Bounds on Li₂H₂⁶⁺ (T shape, R = 1.25 bohr) carried over from other molecules

Two electrons move in the continuum around fixed nuclei: H(1), H(2) and Li(2) are each a distance R from Li(1), with H(1) and H(2) opposite and Li(2) at right angles to them, where R = 1.25. In atomic units Ĥ = h₁ + h₂ + 1/r₁₂, with h = −∇²/2 − 3/r_Li(1) − 1/r_H(1) − 1/r_H(2) − 3/r_Li(2). Energies omit the nuclear repulsion, 2·3/1.25 + 9/1.25 + 2·3/1.768 + 1/2.5 ≈ 15.794. The point group is C2v, with Li(1) at (0, 0, −0.47), H(1) at (0, 1.25, −0.47), H(2) at (0, −1.25, −0.47) and Li(2) at (0, 0, 0.78). How well do certified results for other charges and sizes bound the energy E of its lowest singlet and triplet, with no new integral?

Bounds are rounded outwards (lower ones down, upper ones up), with L/κ and its weighted sum rounded down and the cost of missing charge up. Percentages come from the printed numbers.

Let another molecule have the certified lower bound L, and fit on some of these centres when enlarged κ times. Scaling gives κT − ΣZ/r + 1/r₁₂ ≥ L/κ with its charges Z, where T is the kinetic energy. Averaging over equivalent placings shares those charges out. From a library of solved molecules of comparable charge and size, a linear program picks some, with weights w that use no more repulsion than Ĥ has (Σw ≤ 1), and leave a share t = 1 − Σwκ ≥ 0 of T. If charges totalling z are missing once w is rounded down, they and tT are bounded like a hydrogenic atom, which costs z²/t for singlets and 5z²/(8t) for triplets. Then E is at least Σ wL/κ less that cost. Each row names a molecule, its charges and the centres that it is put on, and κ is the first two centres' distance here over that in the molecule (rounded up if irrational). The linear program is run with molecules of up to two, three and then four centres, and a run is left out if it closes under a tenth of the remaining gap to the direct upper bound below.

singlets of diatomics | L | κ | Z at Li(1) | Z at H(1) | Z at Li(2) | L/κ | w
Li₂⁴⁺ (3, 3) on Li(1), Li(2) | −11.539 | 1.25/2 = 0.625 | 3 | 0 | 3 | −18.463 | 6/31
Li₂⁴⁺ (3, 3) on H(1), H(2) | −10.670 | 2.5/3 = 5/6 | 0 | 3 | 0 | −12.804 | 9/31
Be₂⁶⁺ (4, 4) on H(1), H(2) | −18.805 | 2.5/2.5 = 1 | 0 | 4 | 0 | −18.805 | 1/31
B₂⁸⁺ (5, 5) on Li(1), Li(2) | −34.558 | 1.25/1 = 1.25 | 5 | 0 | 5 | −27.647 | 15/31
weighted sum |  | 1 | 3 | 1 | 3 | −21.2750 | 1

No charge is missing, so E ≥ −21.2750.

singlets of up to three centres | L | κ | Z at Li(1) | Z at H(1) | Z at Li(2) | L/κ | w
He₃⁴⁺ (2, 2, 2) on H(1), Li(1), Li(2) | −7.594 | 1.25/2 = 0.625 | 2 | 1 | 2 | −12.151 | 0.433
Li₃⁷⁺ (3, 3, 3) on H(1), Li(1), Li(2) | −16.408 | 1.25/1.5 = 5/6 | 3 | 1.5 | 3 | −19.690 | 0.133
Be₂Li⁹⁺ (4, 4, 3) on Li(2), Li(1), H(1) | −33.353 | 1.25/0.8 = 1.5625 | 4 | 1.5 | 4 | −21.346 | 0.244
Be₂⁶⁺ (4, 4) on Li(1), Li(2) | −23.854 | 1.25/1 = 1.25 | 4 | 0 | 4 | −19.084 | 0.188
weighted sum |  | 4789/4800 | 2.993 | 0.9985 | 2.993 | −16.6764 | 0.998

With z = 0.007 + 2·0.0015 + 0.007 and t = 11/4800, E ≥ −16.6764 − 0.1262 = −16.8026. From above, the library's best singlet trial function for this shape, that of He₂H₂⁴⁺ (2, 1, 1, 2) on Li(1), H(1), H(2), Li(2), with κ = 5/6, has T ≤ 3.473, 1/r₁₂ ≤ 0.881 and Σ1/r ≥ 2.953 at Li(1), 1.232 at H(1)/H(2) and 2.350 at Li(2), so E ≤ 3.473/(5/6)² + (0.881 − 3·2.953 − 2·1.232 − 3·2.350)/(5/6) ≤ −15.989.

triplets of diatomics | L | κ | Z at Li(1) | Z at H(1) | Z at Li(2) | L/κ | w
Be₂⁶⁺ (4, 4) on H(1), H(2) | −18.805 | 2.5/2.5 = 1 | 0 | 4 | 0 | −18.805 | 0.25
B₂⁸⁺ (5, 5) on Li(1), Li(2) | −34.001 | 1.25/1 = 1.25 | 5 | 0 | 5 | −27.201 | 0.6
weighted sum |  | 1 | 3 | 1 | 3 | −21.0219 | 0.85

No charge is missing, so E ≥ −21.0219.

triplets of up to three centres | L | κ | Z at Li(1) | Z at H(1) | Z at Li(2) | L/κ | w
He₃⁴⁺ (2, 2, 2) on H(1), Li(1), Li(2) | −7.376 | 1.25/2 = 0.625 | 2 | 1 | 2 | −11.802 | 0.433
Li₃⁷⁺ (3, 3, 3) on H(1), Li(1), Li(2) | −16.009 | 1.25/1.5 = 5/6 | 3 | 1.5 | 3 | −19.211 | 0.133
Be₂Li⁹⁺ (4, 4, 3) on Li(2), Li(1), H(1) | −30.869 | 1.25/0.8 = 1.5625 | 4 | 1.5 | 4 | −19.757 | 0.244
Be₂⁶⁺ (4, 4) on Li(1), Li(2) | −22.842 | 1.25/1 = 1.25 | 4 | 0 | 4 | −18.274 | 0.188
weighted sum |  | 4789/4800 | 2.993 | 0.9985 | 2.993 | −15.9216 | 0.998

With z = 0.007 + 2·0.0015 + 0.007 and t = 11/4800, E ≥ −15.9216 − 0.0789 = −16.0005. From above, the library's best triplet trial function for this shape, that of He₂H₂⁴⁺ (2, 1, 1, 2) on Li(1), H(1), H(2), Li(2), with κ = 5/6, has T ≤ 4.633, 1/r₁₂ ≤ 0.626 and Σ1/r ≥ 2.760 at Li(1), 1.160 at H(1)/H(2) and 2.761 at Li(2), so E ≤ 4.633/(5/6)² + (0.626 − 3·2.760 − 2·1.160 − 3·2.761)/(5/6) ≤ −15.236.

Solving this system directly shows the losses. In brackets is each bound's distance from the direct upper bound, relative to the ionization energy (the ion's ground energy, from a separate trial function, less this level's upper bound: −8.814 + 16.328 = 7.514 for ¹A₁, −8.814 + 15.606 = 6.792 for ³A₁):

spin | direct enclosure | direct, without electron repulsion | carried lower bounds | carried upper bound
singlet | [−16.328345, −16.328240] | −17.650 (18%) | −21.2750 (66%), −16.8026 (6.3%) | −15.989 (4.5%)
triplet | [−15.6060847, −15.6060562] | −16.443 (12%) | −21.0219 (80%), −16.0005 (5.8%) | −15.236 (5.4%)